The order of the levels of the Lennard-Jones (12,6) potential

In the continuum in three dimensions, H = −∇² + V(r) (ħ = 1, mass ½), with V(r) = 150(1/r¹² − 2/r⁶). A level's label starts with its number of radial nodes plus one. In what order do the lowest levels come, and how short a proof does each step have?

Bounds are rounded outwards (lower ones down, upper ones up), and each staircase's heights away from the curve that it bounds, sometimes with an extra margin. Gaps between levels come from the printed numbers.

At a fixed energy ε, the reduced radial function obeys w″ = Qw, with Q = ℓ(ℓ + 1)/r² + (V − ε). By Sturm's theorem its zeros count the sector's levels below ε, and raising Q can only remove zeros. So a staircase above Q can prove that one level is below ε, and a staircase below Q that the next is above. The table lists consecutive levels from a validated integration, with the running number of states, not counting spin. It then gives the gap to the next level, between the middles of their intervals and relative to the lower one's binding energy, a separating ε, and the fewest steps found for the two staircases, with at most 60 each and round radii.

level | E between | states | gap | ε | steps
1s | −86.69 and −86.68 | 1 | 2.0% | – | none found
1p | −84.96 and −84.95 | 4 | 4.1% | – | none found
1d | −81.49 and −81.48 | 9 | 6.4% | −79 | 59 + 46
1f | −76.31 and −76.30 | 16 | 9.0% | −73 | 43 + 33
1g | −69.44 and −69.43 | 25 | 12% | −65 | 31 + 27
1h | −60.91 and −60.90 | 36 | 17% | −56 | 28 + 20
1i | −50.77 and −50.76 | 49 | 23% | −45 | 23 + 17
1j | −39.07 and −39.06 | 64 | 34% | −32 | 18 + 15
1k | −25.90 and −25.89 | 81 | – | – | –

Two of these pairs of staircases are written out below. On a step of height ±k², let a be k times its length. Then y = w′/w becomes k(y + k tanh a)/(k + y tanh a) for +k², and k(y − k tan a)/(k + y tan a) for −k². w starts at zero, and the last step adds a zero if it's entered with y < −k. A wall is an infinitely high step, which starts w at zero or ends the count. Each row gives the radius where a step ends, its height (proved in interval arithmetic), a, the new y and the zeros so far. The proof itself uses unrounded a and y.

For 1i < −45, Q = 150/r¹² − 300/r⁶ + 42/r² + 45, and a staircase above Q must give at least one zero:
r | height | a | y | zeros
0.795 | wall | – | ∞ | 0
0.84 | 1276.6 | 1.608 | 38.72 | 0
0.865 | 466.1 | 0.5397 | 26.20 | 0
0.885 | 239.9 | 0.3098 | 20.46 | 0
0.905 | 124.1 | 0.2228 | 16.33 | 0
0.92 | 47.2 | 0.1031 | 13.69 | 0
0.935 | 7.9 | 0.04216 | 11.46 | 0
0.95 | −19.9 | 0.06691 | 9.521 | 0
0.965 | −38.9 | 0.09355 | 7.816 | 0
0.985 | −51.3 | 0.1432 | 5.861 | 0
1.035 | −60.3 | 0.3883 | 2.051 | 0
1.06 | −54.5 | 0.1846 | 0.6398 | 0
1.085 | −46.8 | 0.1710 | −0.5331 | 0
1.105 | −40.1 | 0.1266 | −1.354 | 0
1.125 | −33.2 | 0.1152 | −2.077 | 0
1.15 | −24.9 | 0.1247 | −2.852 | 0
1.175 | −16.9 | 0.1028 | −3.529 | 0
1.205 | −8 | 0.08485 | −4.217 | 0
1.24 | 1.2 | 0.03834 | −4.897 | 0
1.285 | 11.3 | 0.1513 | −5.622 | 0
1.35 | 22.6 | 0.3090 | −6.500 | 0
1.485 | 37.4 | 0.8256 | −8.427 | 0
∞ | 51.1 | – | k ≈ 7.148 | 1

For 1j > −45, Q = 150/r¹² − 300/r⁶ + 56/r² + 45, and a staircase below Q must give no zeros:
r | height | a | y | zeros
0.845 | 431.2 | 17.55 | 20.77 | 0
0.875 | 194.4 | 0.4183 | 16.54 | 0
0.9 | 80.7 | 0.2246 | 13.17 | 0
0.92 | 24.3 | 0.09859 | 10.81 | 0
0.94 | −11.4 | 0.06753 | 8.701 | 0
0.965 | −36.4 | 0.1508 | 6.384 | 0
1.055 | −49.7 | 0.6345 | 0.7175 | 0
1.08 | −43.4 | 0.1647 | −0.3707 | 0
1.105 | −36.5 | 0.1510 | −1.302 | 0
1.13 | −28.7 | 0.1339 | −2.093 | 0
1.16 | −20.7 | 0.1365 | −2.901 | 0
1.19 | −11.3 | 0.1008 | −3.551 | 0
1.225 | −2.5 | 0.05534 | −4.156 | 0
1.275 | 6.6 | 0.1285 | −4.825 | 0
1.36 | 17.7 | 0.3576 | −5.575 | 0
2.155 | 31.6 | 4.469 | 5.279 | 0
∞ | 44.9 | – | k ≈ 6.701 | 0

For 1j < −32, Q = 150/r¹² − 300/r⁶ + 56/r² + 32, and a staircase above Q must give at least one zero:
r | height | a | y | zeros
0.81 | wall | – | ∞ | 0
0.855 | 935.7 | 1.377 | 34.75 | 0
0.885 | 323.6 | 0.5397 | 22.35 | 0
0.91 | 128.9 | 0.2838 | 16.50 | 0
0.935 | 36.5 | 0.1510 | 12.35 | 0
0.96 | −16.9 | 0.1028 | 9.106 | 0
0.985 | −45.6 | 0.1688 | 6.468 | 0
1.045 | −58.6 | 0.4593 | 1.892 | 0
1.075 | −50.9 | 0.2140 | 0.3224 | 0
1.1 | −43.2 | 0.1643 | −0.7612 | 0
1.125 | −35.2 | 0.1483 | −1.680 | 0
1.15 | −27.3 | 0.1306 | −2.471 | 0
1.18 | −18.3 | 0.1283 | −3.266 | 0
1.215 | −8.8 | 0.1038 | −4.039 | 0
1.26 | 1.7 | 0.05867 | −4.841 | 0
1.325 | 13.6 | 0.2397 | −5.749 | 0
1.45 | 28.1 | 0.6626 | −7.208 | 0
∞ | 41.4 | – | k ≈ 6.434 | 1

For 1k > −32, Q = 150/r¹² − 300/r⁶ + 72/r² + 32, and a staircase below Q must give no zeros:
r | height | a | y | zeros
0.845 | 440.6 | 17.74 | 20.99 | 0
0.875 | 202.3 | 0.4267 | 16.76 | 0
0.9 | 87.4 | 0.2337 | 13.39 | 0
0.92 | 30.2 | 0.1099 | 11.05 | 0
0.94 | −6.3 | 0.05020 | 8.944 | 0
0.965 | −32.2 | 0.1419 | 6.639 | 0
1.065 | −47.1 | 0.6863 | 0.5676 | 0
1.095 | −39.7 | 0.1890 | −0.6270 | 0
1.125 | −31.6 | 0.1686 | −1.615 | 0
1.155 | −22.6 | 0.1426 | −2.415 | 0
1.19 | −13.8 | 0.1300 | −3.170 | 0
1.23 | −4.3 | 0.08295 | −3.830 | 0
1.285 | 5.4 | 0.1278 | −4.471 | 0
1.38 | 16.3 | 0.3835 | −5.033 | 0
∞ | 29.5 | – | k ≈ 5.431 | 0